The number of promoted electrons in 1,2-azaborine from energy bounds alone

1,2-Azaborine, C₄H₆BN, is the planar ring NH–BH–CH–CH–CH–CH, numbered 1 to 6 in that order. The ring atoms lie on a circle in the yz plane, with z pointing from its centre to N1 and numbers increasing from +z towards +y, and outside bonds are radial. It has N1–B2 = 1.44, B2–C3 = 1.52, C3–C4 = 1.38, C4–C5 = 1.42, C5–C6 = 1.37, C6–N1 = 1.36, N–H = 1.01, B–H = 1.19 and C–H = 1.09 Å. Ĥ is the Coulomb Hamiltonian of 6 π electrons (36 more are frozen) in 6 orbitals: π₁² π₂² π₃² of Hartree–Fock (RHF) in cc-pVDZ, and the 3 virtual π combinations closest to the STO-3G space. Its rounded integrals define a finite-basis problem, not the continuum one. Energies are in mEh, with totals counted from E(RHF) = −234.153 Eh. The Fock levels are π₁ −533 (47% on N1), π₂ −390 (36% on C4), π₃ −299 (30% on C3), π₄ 212 (30% on C4), π₅ 279 (42% on B2) and π₆ 458. Percentages are uncertified weights of orbitals on atoms and, below, of vectors in excitations i → a of the RHF determinant (only the largest are listed).

ψ is the lowest of 175 ¹A′ states (in Cs), and A is the number of promoted electrons, the total occupation of the orbitals that RHF leaves empty. Operators are projected on these states. Enclose ⟨A⟩ in ψ from the concavity of the lowest energy of Ĥ + λA, using a sharp floor under the second level and these trial states, found anew at each λ in fixed orbitals: Ritz vectors in the Hartree–Fock determinant's Krylov spaces. Bounds are rounded outwards. Widths are taken from the printed bounds; other table entries, intermediate steps and diagnostics use unrounded values.

As exceptions, the worked example's bounds on ⟨A⟩, its δ, each λ* and ratios quoted in the text come from the printed numbers. The Ritz bound U is rounded up, and Temple's L down.

The RHF value is 0. A's spectrum lies between A₋ = 0 and A₊ = 6. With ψ as a trial state, the lowest ¹A′ level of Ĥ + λA obeys E₀(λ) ≤ E₀(0) + λ⟨A⟩. So ⟨A⟩ is enclosed by a Ritz bound U ≥ E₀(0) and Temple's L = E − σ²/(β − E) ≤ E₀(±λ), where E and σ are a trial state's mean energy and spread. β is the second level (at λ = 0, 57% π₃ → π₄) rounded down, and is proved by an untimed Cholesky factorization after lifting the lowest state. λ is in mEh.

Krylov 4 (4 functions) has U = −52.62. At λ = 50, L = −46.650 − 16.901²/(275 + 46.650) ≈ −47.54, so ⟨A⟩ ≥ (−47.54 + 52.62)/50 ≈ 0.10. At λ = −50, L = −60.405 − 25.139²/(155 + 60.405) ≈ −63.34, so ⟨A⟩ ≤ (−52.62 + 63.34)/50 ≈ 0.22.
λ | E | σ | β | L | ⟨A⟩
−200 | −108.71 | 58.3 | −49 | −165.56 | ≤ 0.57
−100 | −70.96 | 32.0 | 91 | −77.30 | ≤ 0.25
−50 | −60.41 | 25.1 | 155 | −63.34 | ≤ 0.22
−20 | −55.48 | 22.1 | 192 | −57.45 | ≤ 0.25
−10 | −54.01 | 21.2 | 204 | −55.76 | ≤ 0.32
0 | −52.62 | 20.4 | 216 | −54.17 | –
10 | −51.31 | 19.6 | 228 | −52.68 | ≥ −0.01
20 | −50.05 | 18.8 | 240 | −51.28 | ≥ 0.06
50 | −46.65 | 16.9 | 275 | −47.54 | ≥ 0.10
100 | −41.92 | 14.3 | 332 | −42.47 | ≥ 0.10
200 | −34.89 | 10.8 | 444 | −35.14 | ≥ 0.08

Summed over excited states, the uncertified curvature −E₀″(0) is χ = 2×0.197²/548 (21% π₃² → π₄ π₅) + 2×0.200²/591 (28% π₃² → π₄²) + 2×0.187²/780 (12% π₂ π₃ → π₅²) + 2×0.173²/825 (15% π₁ π₃ → π₄ π₅) + … ≈ 0.000766. If the uncertainty δ = U − L(0) = 1.55 and χ stayed constant, ±λ would give a width of 2δ/λ + χλ, which is least, 0.097, at λ* = √(3.10/0.000766) ≈ 64. Of the actual 0.12, rounding aside, about 50% comes from the errors of L, 35% from curvature and the rest from the error of U. Upper bounds E cannot replace L: doing so at λ = ±5 would claim [0.1334, 0.1370], and miss the true 0.1394.

For each trial space, trying round λ in a range set by λ*, the excitation gap and A's spread, and with the width in units of 0.139, the distance from RHF's 0 to the uncertified true 0.139:
trial | dimension | ms each | δ | λ* | best λ tried | lower | upper | width
RHF | 1 | <0.1 | 200 | 720 | 1000, −100 | A₋ | 4.8 | 35
Krylov 2 | 2 | 0.2 | 24 | 250 | 500, −100 | 0.04 | 0.78 | 5.3
Krylov 4 | 4 | 0.3 | 1.6 | 64 | ±50 | 0.10 | 0.22 | 0.86
Krylov 6 | 6 | 0.5 | 0.16 | 20 | ±20 | 0.125 | 0.158 | 0.24
Krylov 8 | 8 | 0.6 | 0.017 | 6.7 | ±5 | 0.134 | 0.146 | 0.086
Krylov 12 | 12 | 0.8 | 9.3×10⁻⁵ | 0.49 | ±0.5 | 0.13903 | 0.13979 | 0.0055

From Krylov 4 to Krylov 12, δ shrinks 17000-fold and the width 160-fold. Every other configuration has A ≥ 1, so the RHF determinant has a weight of at least 0.86021 in ψ. The largest changes of occupation from RHF are π₂ −0.049, π₃ −0.067, π₄ +0.068, π₅ +0.045 and π₆ +0.027 (uncertified).